Two-electron density-matrix bounds for the nitrite ion (NO₂⁻) with N–O1 at 2.5 Å, (6e, 6o)

The model geometry is C2v, with these bond lengths in Å: each N–O 1.25. Angle: O1–N–O2 117°. From there N–O1 is set to 2.5 Å, the pieces moving rigidly. H is the Coulomb Hamiltonian of 6 electrons in the 6 natural orbitals of a ¹A′ CASSCF/def2-SVP solution, with 9 inner orbitals (8 a′, 1 a″) kept full. This finite model is defined by its integrals in double precision, and its lower bounds say nothing about the continuum.

Orbitals (Cs labels; main atomic weights):
1 (a′): σ(N–O2); O2 2p 55%, N 2p 41%
2 (a″): π(N–O2); O2 2p 62%, N 2p 38%
3 (a′): σ(N–O1); N 2p 49%, O1 2p 44%
4 (a′): σ*(N–O1); O1 2p 55%, N 2p 38%
5 (a″): π*(N–O2); N 2p 60%, O2 2p 37%
6 (a′): σ*(N–O2); N 2p 41%, O2 2p 30%

The determinant Φ with occupations |222000⟩ lies at −203.6172 hartree. E is H's lowest singlet eigenvalue, in millihartree (mEh) from there, and −E will be called the correlation energy. How closely does each positivity condition bound E, and what does it forbid?

Energy bounds are rounded outwards (lower ones down, upper ones up). The gaps and percentages that follow come from the printed numbers, and are rounded down where marked ≥.

⟨H⟩ is linear in the one- and two-electron density matrices (the moments), so its minimum under conditions that every state obeys is a lower bound, here certified in interval arithmetic. The minimizing moments are called the optimum. With annihilators a, occupations n = a†a and their total N, ⟨B†B⟩ ≥ 0 for any linear combination B of monomials aa (D), a†a† (Q) or a†a (G). For aaa (T1) or a†aa (T2), the three-electron terms cancel in ⟨B†B + BB†⟩ ≥ 0. The moments are spin-invariant, and obey the sum rules ⟨X(N − 6)⟩ = ⟨XS_z⟩ = 0 for X = 1 or a†a. So the 6 electrons form 6 singlet and 9 triplet pairs, as do the 6 holes. The 204 distinct moments fill blocks of these sizes.
operators | A′ | A″
D, Q, spin 0 | 13 | 8
D, Q, spin 1 | 7 | 8
G, spin 0 | 20 | 16
G, spin 1 | 20 | 16
T1, spin 1/2 | 36 | 34
T1, spin 3/2 | 8 | 12
T2, spin 1/2 | 112 | 104
T2, spin 3/2 | 44 | 46

H couples Φ by V = 240 mEh to a function with occupations |220200⟩ that lies Δ = 234 above it, so those two alone reach about Δ/2 − √(V² + Δ²/4) = −150. Full CI (95 ¹A′ functions) gives a state Ψ with the leading weights |222000⟩ 0.672, |220200⟩ 0.259, |202020⟩ 0.028, |112011⟩ 0.011, |200220⟩ 0.011, |022002⟩ 0.0046 and occupations 1.968, 1.898, 1.440, 0.560, 0.101, 0.032. Ψ proves E ≤ −254.918 and is numerically exact, so a lower bound's gap to that is its own slack. Among cheaper upper bounds, CISD (31 functions) gives −221, CISDT (64 functions) gives −222 and CISDTQ (89 functions) gives −253.74.

In the ladder, Pauli caps each spin orbital at one electron. An eigenvalue is the least value of a condition's mean square over B with coefficients of norm 1, and the last column has those below −10⁻⁵ of the next two conditions, at each optimum.
conditions | E ≥ | gap | gap over −E | seconds | eigenvalues
D | −1666 | 1411.082 | 554% | 0.03 | Q −1.6, G −5.2
D+Pauli | −1548 | 1293.082 | 507% | 0.03 | Q −1.0, G −2.5
DQ | −693 | 438.082 | 172% | 0.04 | G −1.2, T1 −0.30
DG | −266.10 | 11.182 | 4.4% | 0.06 | Q −0.061, T1 −0.061
DQG | −263.96 | 9.042 | 3.5% | 0.07 | T1 −0.018, T2 −0.028
DQG+T1 | −257.44 | 2.522 | 0.99% | 0.2 | T2 −0.0070
DQG+T2 | −255.496 | 0.578 | 0.23% | 0.5 | T1 −0.00005
DQG+T1+T2 | −255.489 | 0.571 | 0.22% | 0.6 | –

D alone lets orbital 1 [σ(N–O2)] hold 2.55 electrons, and Pauli closes 8.4% of the D gap.

The D+Pauli optimum violates Q, for example on orbitals 1 [σ(N–O2)] and 2 [π(N–O2)]. Take B₁ = a†₂↑a†₂↓ and B₂ = a†₁↑a†₁↓.
rounded mean of | Ψ | D+Pauli
B₁†B₁ = (1−n₂↑)(1−n₂↓) = 1 − n₂↑ − n₂↓ + n₂↑n₂↓ | 0.041 | 0.849
B₂†B₂ = (1−n₁↑)(1−n₁↓) = 1 − n₁↑ − n₁↓ + n₁↑n₁↓ | 0.008 | 0.111
B₁†B₂ = a₂↓a₂↑a†₁↑a†₁↓ = a†₁↑a†₁↓a₂↓a₂↑ | 0.004 | −1.420
In the last column the cross term's size exceeds the Cauchy–Schwarz limit √(0.849×0.111) = 0.307. For B = B₁ + B₂, ⟨B†B⟩ = 0.849 + 0.111 − 2×1.420 = −1.880, against 0.057 in Ψ. In all, Q closes 66% of the D+Pauli gap. Imposing this 2×2 block alone gives E ≥ −1498, or 5.8% of the gain from Q. All of Q on these 2 orbitals gives E ≥ −1467, or 9.5% of that gain.

The DQ optimum violates G, for example on orbitals 1 [σ(N–O2)], 2 [π(N–O2)], 5 [π*(N–O2)] and 6 [σ*(N–O2)]. Take B₁ = a†₅↑a₂↑, B₂ = a†₂↓a₅↓ and B₃ = a†₁↑a₆↑.
rounded mean of | Ψ | DQ
B₁†B₁ = n₂↑(1−n₅↑) = n₂↑ − n₂↑n₅↑ | 0.947 | 0.854
B₂†B₂ = (1−n₂↓)n₅↓ = n₅↓ − n₂↓n₅↓ | 0.049 | 0.146
B₃†B₃ = (1−n₁↑)n₆↑ = n₆↑ − n₁↑n₆↑ | 0.015 | 0.129
B₁†B₂ = a†₂↑a₅↑a†₂↓a₅↓ = a†₂↑a†₂↓a₅↓a₅↑ | −0.193 | −0.407
B₁†B₃ = a†₂↑a₅↑a†₁↑a₆↑ = −a†₁↑a†₂↑a₆↑a₅↑ | 0.048 | 0.376
B₂†B₃ = a†₅↓a₂↓a†₁↑a₆↑ = −a†₁↑a†₅↓a₆↑a₂↓ | −0.013 | 0.007
For B = B₁ + B₂ − B₃, the last column gives ⟨B†B⟩ = 0.854 + 0.146 + 0.129 − 2×0.407 − 2×0.376 − 2×0.007 = −0.451, against 0.555 in Ψ. In all, G closes 98% of the DQ gap. Imposing this 3×3 block alone gives E ≥ −638, or 13% of the gain from G. All of G on these 4 orbitals gives E ≥ −442.0, or 59% of that gain.

The DG optimum violates Q, for example on orbitals 1 [σ(N–O2)], 3 [σ(N–O1)] and 4 [σ*(N–O1)]. Take B₁ = a†₁↑a†₁↓ and B₂ = a†₃↑a†₄↓.
rounded mean of | Ψ | DG
B₁†B₁ = (1−n₁↑)(1−n₁↓) = 1 − n₁↑ − n₁↓ + n₁↑n₁↓ | 0.008 | 0.010
B₂†B₂ = (1−n₃↑)(1−n₄↓) = 1 − n₃↑ − n₄↓ + n₃↑n₄↓ | 0.001 | 0.006
B₁†B₂ = a₁↓a₁↑a†₃↑a†₄↓ = a†₃↑a†₄↓a₁↓a₁↑ | 0.000 | 0.026
In the last column the cross term's size exceeds the Cauchy–Schwarz limit √(0.010×0.006) = 0.008. For B = B₁ − B₂, ⟨B†B⟩ = 0.010 + 0.006 − 2×0.026 = −0.036, against 0.009 in Ψ. In all, Q closes 19% of the DG gap. Imposing this 2×2 block alone gives E ≥ −265.84, or 12% of the gain from Q. All of Q on these 3 orbitals gives E ≥ −265.54, or 26% of that gain.

The DQG optimum violates T1, for example on orbitals 2 [π(N–O2)], 3 [σ(N–O1)], 4 [σ*(N–O1)] and 5 [π*(N–O2)]. Take B₁ = a₅↑a₃↓a₃↑ and B₂ = a₄↑a₃↑a₂↓ (braces are anticommutators).
rounded mean of | Ψ | DQG
{B₁†, B₁} = n₃↑n₃↓n₅↑ + (1−n₃↑)(1−n₃↓)(1−n₅↑) = 1 − n₃↑ − n₃↓ − n₅↑ + n₃↑n₃↓ + n₃↑n₅↑ + n₃↓n₅↑ | 0.298 | 0.285
{B₂†, B₂} = n₂↓n₃↑n₄↑ + (1−n₂↓)(1−n₃↑)(1−n₄↑) | 0.003 | 0.003
{B₁†, B₂} = −[n₃↑ + (1−n₃↑)]a†₃↓a†₅↑a₄↑a₂↓ = −a†₃↓a†₅↑a₄↑a₂↓ | −0.026 | −0.058
In the last column the cross term's size exceeds the Cauchy–Schwarz limit √(0.285×0.003) = 0.029. For B = B₁ + 4B₂, ⟨B†B + BB†⟩ = 0.285 + 16×0.003 − 8×0.058 = −0.131, against 0.138 in Ψ. In all, T1 closes 72% of the DQG gap. Imposing this 2×2 block alone gives E ≥ −263.07, or 14% of the gain from T1. All of T1 on these 4 orbitals gives E ≥ −261.37, or 40% of that gain.

The DQG optimum violates T2, for example on orbitals 2 [π(N–O2)], 3 [σ(N–O1)], 4 [σ*(N–O1)] and 5 [π*(N–O2)]. Take B₁ = a†₄↓a₅↑a₃↓ and B₂ = a†₄↓a₄↑a₂↓.
rounded mean of | Ψ | DQG
{B₁†, B₁} = n₃↓(1−n₄↓)n₅↑ + (1−n₃↓)n₄↓(1−n₅↑) = n₄↓ − n₃↓n₄↓ + n₃↓n₅↑ − n₄↓n₅↑ | 0.299 | 0.288
{B₂†, B₂} = n₂↓n₄↑(1−n₄↓) + (1−n₂↓)(1−n₄↑)n₄↓ | 0.004 | 0.000
{B₁†, B₂} = [(1−n₄↓) + n₄↓]a†₃↓a†₅↑a₄↑a₂↓ = a†₃↓a†₅↑a₄↑a₂↓ | 0.026 | 0.058
In the last column B₂ has a mean square of about zero, which by Cauchy–Schwarz leaves no room for such a cross term. For B = B₁ − 4B₂, ⟨B†B + BB†⟩ = 0.288 + 16×0.000 − 8×0.058 = −0.176, against 0.155 in Ψ. In all, T2 closes 94% of the DQG gap. Imposing this 2×2 block alone gives E ≥ −263.54, or 5.0% of the gain from T2. All of T2 on these 4 orbitals gives E ≥ −261.13, or 33% of that gain.

The DQG+T1 optimum violates T2, for example on orbitals 3 [σ(N–O1)], 4 [σ*(N–O1)] and 5 [π*(N–O2)]. Take B₁ = a†₄↓a₃↓a₃↑, B₂ = n₃↓a₄↑, B₃ = n₄↓a₄↑ and B₄ = n₅↓a₄↑, with {B₁†, B₄} = 0.
rounded mean of | Ψ | DQG+T1
{B₁†, B₁} = n₃↑n₃↓(1−n₄↓) + (1−n₃↑)(1−n₃↓)n₄↓ = n₄↓ + n₃↑n₃↓ − n₃↑n₄↓ − n₃↓n₄↓ | 0.9946 | 0.9937
{B₂†, B₂} = n₃↓n₄↑ + n₃↓(1−n₄↑) | 0.7199 | 0.7200
{B₃†, B₃} = n₄↑n₄↓ + (1−n₄↑)n₄↓ | 0.2801 | 0.2798
{B₄†, B₄} = n₄↑n₅↓ + (1−n₄↑)n₅↓ | 0.0507 | 0.0521
{B₁†, B₂} = −a†₃↓a₄↑a₃↓a†₃↑a†₃↓a₄↓ = −a†₃↑a†₃↓a₄↓a₄↑ | 0.4460 | 0.4454
{B₁†, B₃} = a†₃↑a†₃↓a₄↓a†₄↓a₄↓a₄↑ = a†₃↑a†₃↓a₄↓a₄↑ | −0.4460 | −0.4454
{B₂†, B₃} = n₃↓n₄↑n₄↓ + n₃↓(1−n₄↑)n₄↓ = n₃↓n₄↓ | 0.0017 | 0.0017
{B₂†, B₄} = n₃↓n₄↑n₅↓ + n₃↓(1−n₄↑)n₅↓ = n₃↓n₅↓ | 0.0353 | 0.0482
{B₃†, B₄} = n₄↑n₄↓n₅↓ + (1−n₄↑)n₄↓n₅↓ = n₄↓n₅↓ | 0.0140 | 0.0021
For B = 3B₁ − 2B₂ + 5B₃ + 2B₄, the last column gives ⟨B†B + BB†⟩ = 9×0.9937 + 4×0.7200 + 25×0.2798 + 4×0.0521 − 12×0.4454 − 30×0.4454 − 20×0.0017 − 8×0.0482 + 20×0.0021 = −0.0577, against 0.2679 in Ψ. In all, T2 closes 77% of the DQG+T1 gap. Imposing this 4×4 block alone gives E ≥ −257.41, or 1.5% of the gain from T2. All of T2 on these 3 orbitals gives E ≥ −257.39, or 2.6% of that gain.

The optima's moments, here and above, are uncertified. In this selection, n with no arrow counts both spins, and S is an orbital's spin.
rounded mean of | Ψ | DQG+T1+T2 | DQG+T1 | DQG | DQ
n₁ | 1.968 | 1.967 | 1.965 | 1.962 | 1.741
n₂ | 1.898 | 1.898 | 1.896 | 1.883 | 1.707
n₃ | 1.440 | 1.439 | 1.440 | 1.438 | 1.464
n₄ | 0.560 | 0.561 | 0.560 | 0.557 | 0.536
n₅ | 0.101 | 0.102 | 0.104 | 0.123 | 0.293
n₆ | 0.032 | 0.033 | 0.035 | 0.036 | 0.259
a†₄↑a†₄↓a₃↓a₃↑ | −0.446 | −0.445 | −0.445 | −0.445 | −0.470
a†₅↑a†₅↓a₂↓a₂↑ | −0.193 | −0.193 | −0.196 | −0.207 | −0.407
a†₆↑a†₆↓a₁↓a₁↑ | −0.084 | −0.085 | −0.086 | −0.092 | −0.290
S₁·S₆ | −0.010 | −0.010 | −0.012 | −0.011 | 0.000
S₂·S₅ | −0.009 | −0.009 | −0.010 | −0.005 | −0.006

So −255.489 ≤ E ≤ −254.918. CISD provably holds at least 221/263.96 ≥ 83.7% of the correlation energy by DQG, and 221/255.489 ≥ 86.5% by DQG+T1+T2.